Is there a bond in the 13oπ state of BH⁵⁺?

An electron in ℝ³ has H = −½Δ − 5/r_A − 1/r_B in atomic units, with A and B fixed R apart. In ξ = (r_A+r_B)/R and η = (r_B−r_A)/R, the level that becomes 13o in the united atom, 13oπ, has axial angular momentum m = 1, one node in ξ and 10 nodes in η. With its energy E(R), does W = E + 5/R have a well, or dip under its limit at infinite R?

Bounds are rounded outwards (lower ones down, upper ones up), with distances after "good to" rounded up. The percentage and the limit on t come from the printed numbers, and are rounded down.

The levels 3pπ, 4dπ, … differ only in η nodes and never cross. At large R the first 10 go to A's n = 3 to 12, so 13oπ ends at −25/338 on A, with n = 13 and parabolic numbers n₁ = 1, n₂ = 10. There W ≈ −0.07396 + 4/R − 351/(10R²) − 1075/R³ (uncertified), which repels at long range through the charges 1 and 4 of the fragments.

With E = −2p²/R², 2r_Ar_B(H−E) is the sum of X = −∂(ξ²−1)∂ + 1/(ξ²−1) + p²(ξ²−1) − 6Rξ on ξ > 1 and Y = −∂(1−η²)∂ + 1/(1−η²) + p²(1−η²) − 4Rη on |η| < 1. X's second eigenvalue α and Y's eleventh β grow with p and cancel at the level, so 13oπ lies above a trial energy exactly when α + β > 0 there. On Laguerre and Legendre series, X and Y are diagonal plus a sum of squares. Dropping the squares beyond a cut gives exact floors under α and β, and zeroing the coefficients beyond it gives ceilings. At R = 111, cuts at N Laguerre and L Legendre terms give:
N | L | W ≥ | W ≤ | above −25/338?
3 | 20 | −0.2832 | −0.0312 | undecided
3 | 23 | −0.1493 | −0.0386 | undecided
3 | 26 | −0.0911 | −0.0458 | undecided
4 | 29 | −0.0565 | −0.0511 | yes
4 | 32 | −0.0542 | −0.0533 | yes
5 | 35 | −0.0539 | −0.0537 | yes

By the virial theorem the product RE falls as R grows, with slope −⟨−½Δ⟩. So a floor under E at R keeps W ≥ −25/338 inwards as far as (RE + 5)/(−25/338). From R = 200:
E(200) ≥ −0.08, so RW ≥ 200×(−0.08) + 5 = −11, good to 149.
E(149) ≥ −0.0882, so RW ≥ 149×(−0.0882) + 5 = −8.1418, good to 111.
E(111) ≥ −0.0989, so RW ≥ 111×(−0.0989) + 5 = −5.9779, good to 81.
E(81) ≥ −0.106, so RW ≥ 81×(−0.106) + 5 = −3.586, good to 49.
E(49) ≥ −0.128, so RW ≥ 49×(−0.128) + 5 = −1.272, good to 18.
E(18) ≥ −0.112, so RW ≥ 18×(−0.112) + 5 = 2.984, which isn't negative.
These 6 steps (0.2 s) prove W ≥ −25/338 for all R ≤ 200. They exclude neither a well above −25/338 nor one beyond 200. The 4/R alone would allow steps of 4/(25/338) ≈ 54.1; the first is 51, and the shortest but the last 30.

At R = 111, E ≤ −0.09880 lies at least 0.0248 under −25/338, which is at least 55% of the repulsion 5/111. Multiplying both charges by t and dividing R by t multiplies E by t² and the repulsion by t³, so 13oπ would dip under its limit for t < 0.55.